An electron in a layer with a Coulomb-like wall potential and an electric field: local-energy bounds

In effective atomic units, H = −½ d²/dz² − 0.5/z − 20z − 0.25/(1 − z) acts in the 1D continuum region 0 < z < 1, with ψ = 0 on both walls. The electric force is 20, towards the right wall. Bound E, the second level, from both sides.

Bounds are rounded outwards (lower ones down, upper ones up). Gaps come from the printed numbers.

Put z = x and write ψ = f(x). On 0 < x < 1,
  Hf = [−(2x − 2x²)f″ − (2 − x + 80x² − 80x³)f]/(4x − 4x²).
The boundary conditions are f(0) = 0 and f(1) = 0. Any such f with one simple node and a bounded local energy e = Hf/f is the second eigenfunction of H − e, with eigenvalue 0, so E lies between the extremes of e. The node is put at x = 5/9. For e to stay finite, f needs f″(0) = −f′(0), f″(1) = ½f′(1) and f″(5/9) = 0.

The simplest choice is f = 25750x − 12875x² − 75660x³ − 104966x⁴ + 327726x⁵ − 159975x⁶ = x(1 − x)(5 − 9x)(5150 + 11845x + 8764x² − 17775x³). Then e = (181584 + 627961x − 929825x² − 701120x³ + 1422000x⁴)/(20600 + 47380x + 35056x² − 71100x³), which is least near x = 0.63 and greatest at x = 1, so 5.5 ≤ E ≤ 18.9.

Degree 10 allows:
  f = x(1 − x)(5 − 9x)(150 + 345x + 289x² − 220x³ − 7x⁴ − 1516x⁵ + 1608x⁶ − 425x⁷) = 750x − 375x² − 2035x³ − 2041x⁴ + 5646x⁵ − 9462x⁶ + 29201x⁷ − 38281x⁸ + 20422x⁹ − 3825x¹⁰,
  f′ = 750 − 750x − 6105x² − 8164x³ + 28230x⁴ − 56772x⁵ + 204407x⁶ − 306248x⁷ + 183798x⁸ − 38250x⁹,
  f″ = −750 − 12210x − 24492x² + 112920x³ − 283860x⁴ + 1226442x⁵ − 2143736x⁶ + 1470384x⁷ − 344250x⁸,
  (4x − 4x²)·Hf = 24420x² − 31741x³ − 182777x⁴ + 913027x⁵ − 2995554x⁶ + 6057532x⁷ − 5913837x⁸ + 457103x⁹ + 4738132x¹⁰ − 4700065x¹¹ + 1939760x¹² − 306000x¹³,
  e = (4884 + 12211x − 12620x² + 87270x³ − 187453x⁴ + 75027x⁵ + 121705x⁶ − 128640x⁷ + 34000x⁸)/(600 + 1380x + 1156x² − 880x³ − 28x⁴ − 6064x⁵ + 6432x⁶ − 1700x⁷).
Expand both polynomials in x^j(1 − x)^(8 − j):
j | numerator | denominator | ratio
0 | 4884 | 600 | 8.14
1 | 51283 | 6180 | 8.30
2 | 209609 | 27616 | 7.59
3 | 541485 | 68636 | 7.89
4 | 828862 | 103212 | 8.03
5 | 646404 | 90044 | 7.18
6 | 298651 | 42392 | 7.04
7 | 75218 | 9856 | 7.63
8 | 6384 | 896 | 7.13
The denominators are positive, so f has no other zero and e is a weighted mean of the ratios. Rows 6 and 1 prove 7.04 ≤ E ≤ 8.30.

The next level is Δ ≈ 24.3 higher. Polynomials that share a numerical solution's node, near x = 0.5587, are fitted to flatten e about its energy. Checked exactly, they give:
degree | lower | upper | gap/Δ | seconds
8 | 7.20 | 8.07 | 0.036 | 0.01
10 | 7.616 | 7.712 | 0.0040 | 0.02
12 | 7.6571 | 7.6622 | 2.1e-4 | 0.03
14 | 7.65952 | 7.65964 | 4.9e-6 | 0.05
17 | 7.65957669 | 7.65957728 | 2.4e-8 | 0.07

At E ≈ 7.660 the eigenfunction's series begins x − 0.5x² − 2.55x³ − 2.50x⁴ + 3.13x⁵, and f/750 begins x − 0.5x² − 2.71x³ − 2.72x⁴ + 7.53x⁵. The printed f of degree 10 has ⟨z⟩ ≈ 0.4758, against 0.4746 for the eigenfunction (both uncertified). Its bounds are 0.052 Δ apart, while its mean energy is only 3.2e-5 Δ below E (from unrounded values). With the node held at 5/9, the fit of degree 17 gives only 7.21 ≤ E ≤ 7.95, a gap of 0.030 Δ.

Local-energy bounds on the first levels:
level | lower | upper
1 | −7.668 | −7.667
2 | 7.659 | 7.660
3 | 31.911 | 31.912